Exactly solvable pieces for the spin-1/2 Heisenberg model on the frustrated bilayer kagome lattice, J = (1, 1, −1)

Spins 1/2 sit on the infinite frustrated bilayer kagome lattice. Its 2D cell has six sites (A1 to A6), and A3(−1,1) is A3 shifted by (−1,1) cells. Each cell's 27 bonds form three symmetry classes:
class 1, J₁ = 1: A1–A3, A1–A3(−1,1), A1–A5, A1–A5(0,1), A2–A4, A2–A4(1,−1), A2–A6, A2–A6(1,0), A3–A5, A3–A5(1,0), A4–A6, A4–A6(0,1) (in a layer, making separate nets)
class 2, J₂ = 1: A1–A4, A2–A3, A5–A6 (rungs, making dimers)
class 3, J₃ = −1: A1–A2, A1–A2(−1,1), A1–A6, A1–A6(0,1), A2–A5, A2–A5(1,0), A3–A4, A3–A4(1,−1), A3–A6, A3–A6(1,0), A4–A5, A4–A5(0,1) (diagonals between the layers, making a connected net)
H = Σ J Sᵢ·Sⱼ counts each bond once, with ħ = 1. Bound the ground-state energy per site, e.

Decimal bounds are rounded outwards (lower ones down, upper ones up). Gaps and percentages come from the printed numbers.

Let cₖ be the mean of ⟨S·S⟩ over class k. The classes have 2, 1/2 and 2 bonds per site, so e = 2c₁ + (1/2)c₂ − 2c₃. An operator inequality on a small piece, averaged over its symmetry copies, constrains c₁, c₂ and c₃ in any state. Minimizing e under such constraints gives a lower bound. A piece's sites are numbered as listed, and a sum of spins shares its letter with its quantum number.

Single bonds allow −3/4 ≤ c₁, c₂, c₃ ≤ 1/4, so e ≥ −19/8, with the optimum c = (−3/4, −3/4, 1/4).

Stars.
(a) On the five-arm star {A1, A3, A4, A5, A5(0,1), A3(−1,1)}, K = S₂+…+S₆ and T = S₁+K give S₁·K = (1/2)T(T+1) − (1/2)K(K+1) − 3/8, with minimum −7/4 at (K, T) = (5/2, 2) (next −5/4 at (3/2, 1), then −3/4 at (1/2, 0)). Its bonds 1–2, 1–4, 1–5, 1–6 (class 1) and 1–3 (class 2) give 4c₁ + c₂ ≥ −7/4, which the last optimum's −15/4 violates.
By c₃ ≤ 1/4 and (a), e = 2(−c₃) + (1/2)(4c₁ + c₂) ≥ −1/2 − 7/8 = −11/8, now at c = (−1/4, −3/4, 1/4).

Simplices.
(b) On the triangle {A1, A2, A4}, T = S₁+S₂+S₃ gives S₁·S₂ + S₁·S₃ + S₂·S₃ = (1/2)T(T+1) − 9/8, with minimum −3/4 at T = 1/2 (next 3/4 at 3/2). Its bonds 2–3 (class 1), 1–3 (class 2) and 1–2 (class 3) give c₁ + c₂ + c₃ ≥ −3/4, which the last optimum's −3/4 just meets.
They gain nothing, as c = (−1/4, −3/4, 1/4) still satisfies all 6 inequalities kept for these pieces. The others aren't listed here.

Complete multipartite pieces gain nothing, as c = (−1/4, −3/4, 1/4) still satisfies all 17 inequalities kept for these pieces, which aren't listed here.

Pieces with weighted inner bonds.
(c) On the triangle {A1, A2, A6}, K = S₂+S₃ and T = S₁+K give −2S₁·K + S₂·S₃ = −T(T+1) + (3/2)K(K+1), with minimum −3/4 at (K, T) = (0, 1/2) and (1, 3/2) (next 9/4 at (1, 1/2)). Its bonds 2–3 (class 1) and 1–2, 1–3 (class 3), counted with their weights, give c₁ − 4c₃ ≥ −3/4, which the last optimum's −5/4 violates.
(d) On the 6-site piece {A1, A4, A3, A5, A5(0,1), A3(−1,1)}, K = S₃+S₄, L = S₅+S₆, M = S₂+K+L and T = S₁+M give 2S₁·M + S₅·S₆ + S₃·S₄ = T(T+1) − M(M+1) + (1/2)L(L+1) + (1/2)K(K+1) − 9/4, with minimum −3 at (K, L, M, T) = (0, 0, 1/2, 0), (0, 1, 3/2, 1) and (1, 1, 5/2, 2) (next −2 at (0, 1, 1/2, 0) and (1, 1, 3/2, 1)), up to swapping like groups of sites. Its bonds 1–3, 1–4, 1–5, 1–6, 3–4, 5–6 (class 1) and 1–2 (class 2), counted with their weights, give 10c₁ + 2c₂ ≥ −3, which the last optimum's −4 violates.
The new optimum also rests on a piece of an earlier kind.
(e) On the 5-site simplex {A1, A2, A4, A5, A6}, T = S₁+…+S₅ gives (the sum of all pairs' products among S₁, S₂, S₃, S₄, S₅) = (1/2)T(T+1) − 15/8, with minimum −3/2 at T = 1/2 (next 0 at 3/2, then 5/2 at 5/2). Its bonds 1–4, 2–3, 2–5, 3–5 (class 1), 1–3, 4–5 (class 2) and 1–2, 1–5, 2–4, 3–4 (class 3) give 4c₁ + 2c₂ + 4c₃ ≥ −3/2, which the last optimum's −3/2 just meets.
By (e), (c) and (d), e = (1/5)(4c₁ + 2c₂ + 4c₃) + (7/10)(c₁ − 4c₃) + (1/20)(10c₁ + 2c₂) ≥ −3/10 − 21/40 − 3/20 = −39/40, now at c = (−3/20, −3/4, 3/20).

Trial states give upper bounds.
Point the spins in a plane, with A1 at 0°, A2 at 60°, A3 at 240°, A4 at 180°, A5 at 120°, A6 at 300° in every cell. Then c₁ = (1/4)cos 120°, c₂ = (1/4)cos 180° and c₃ = (1/4)cos 60°, so e ≤ −5/8 = −0.625.
Put A3, A4 and A6 down and A1, A2 and A5 up in every cell. Then 8 of 12, 3 of 3 and 4 of 12 bonds are antiparallel, so c = (−1/12, −1/4, 1/12) and e ≤ −11/24 < −0.4583.
On each antiparallel bond of class 1 or 2, with i up and j down, now apply exp(−2iθ SˣᵢSʸⱼ), and write s = sin θ, u = cos θ. These gates commute, and a partner of spin S shortens a site's mean spin by u^(2S). Summing 2S over a site's partners gives m = 3 (A1, A4, A5, A6) and 5 (A2, A3). With g = uᵐ⁻¹, a gated bond's ⟨S·S⟩ is multiplied by gᵢgⱼ + s(gᵢ + gⱼ), and any other's by u^(2S) for each partner that its ends don't share:
  c₁ = (1/12)u⁴ − (1/6)u⁶ − (1/6)su² − (1/6)su⁴
  c₂ = −(1/6)u⁴ − (1/12)u⁸ − (1/3)su² − (1/6)su⁴
  c₃ = (1/6)u⁴ − (1/12)u⁶
At s = 0.29, c ≈ (−0.14296, −0.32754, 0.07579) and e ≤ −0.6012.
Or isolate the tetrahedron {A1, A2, A3, A4} and the bond {A5, A6}, repeated in every cell. Rotation-averaged ground states make all other bonds vanish. On {A1, A2, A3, A4}, K = S₁+S₂, L = S₃+S₄ and T = K+L give K·L − S₃·S₄ − S₁·S₂ = (1/2)T(T+1) − L(L+1) − K(K+1) + 3/2, with minimum −5/2 at (K, L, T) = (1, 1, 0). So e ≤ (−5/2 − 3/4)/6 = −13/24 < −0.5416.

Each row keeps the pieces above it, except in the last column. Gaps run from the exact fractions above to the −5/8 of the coplanar state, relative to its magnitude.
pieces added | inequalities kept for these pieces (the strongest for each left side) | e ≥ | gap | e ≥ from these and single bonds
single bonds | 6 | −2.3750 | 280% | −2.3750
stars | 19 | −1.3750 | 120% | −1.3750
simplices | 6 | −1.3750 | 120% | −1.3750
complete multipartite pieces | 17 | −1.3750 | 120% | −1.8750
pieces with weighted inner bonds | 303 | −0.9750 | 56% | −0.9750
The last column also rests on:
  3c₁ ≥ −3/4, from equal weights on the triangle {A1, A3, A5}
  4c₁ + 2c₂ + 3c₃ ≥ −7/4, from equal weights on the triangular bipyramid {A3, A4, A5, A1, A2}
  for simplices, e = (5/2)(−c₃) + (1/2)(c₁ + c₂ + c₃) + (1/2)(3c₁) ≥ −5/8 − 3/8 − 3/8 = −11/8
  for complete multipartite pieces, e = c₁ + (11/4)(−c₃) + (1/4)(4c₁ + 2c₂ + 3c₃) ≥ −3/4 − 11/16 − 7/16 = −15/8
  for pieces with weighted inner bonds, e = (1/5)c₂ + (1/2)(c₁ − 4c₃) + (3/20)(10c₁ + 2c₂) ≥ −3/20 − 3/8 − 9/20 = −39/40
Of the inequalities kept in all rows together, 338 aren't printed above, as no bound in the table needs them.

So −0.9750 ≤ e ≤ −0.6250. The coplanar state, with c = (−1/8, −1/4, 1/8), leaves slack 1 in (e), 1/8 in (c) and 5/4 in (d). Multiplied by 1/5, 7/10 and 1/20, that is 57%, 25% and 18% of the gap of 7/20. With e ≤ −5/8, single bonds and the lettered inequalities force −0.350 ≤ c₁ ≤ 0.084; 0.000 ≤ c₃ ≤ 0.209.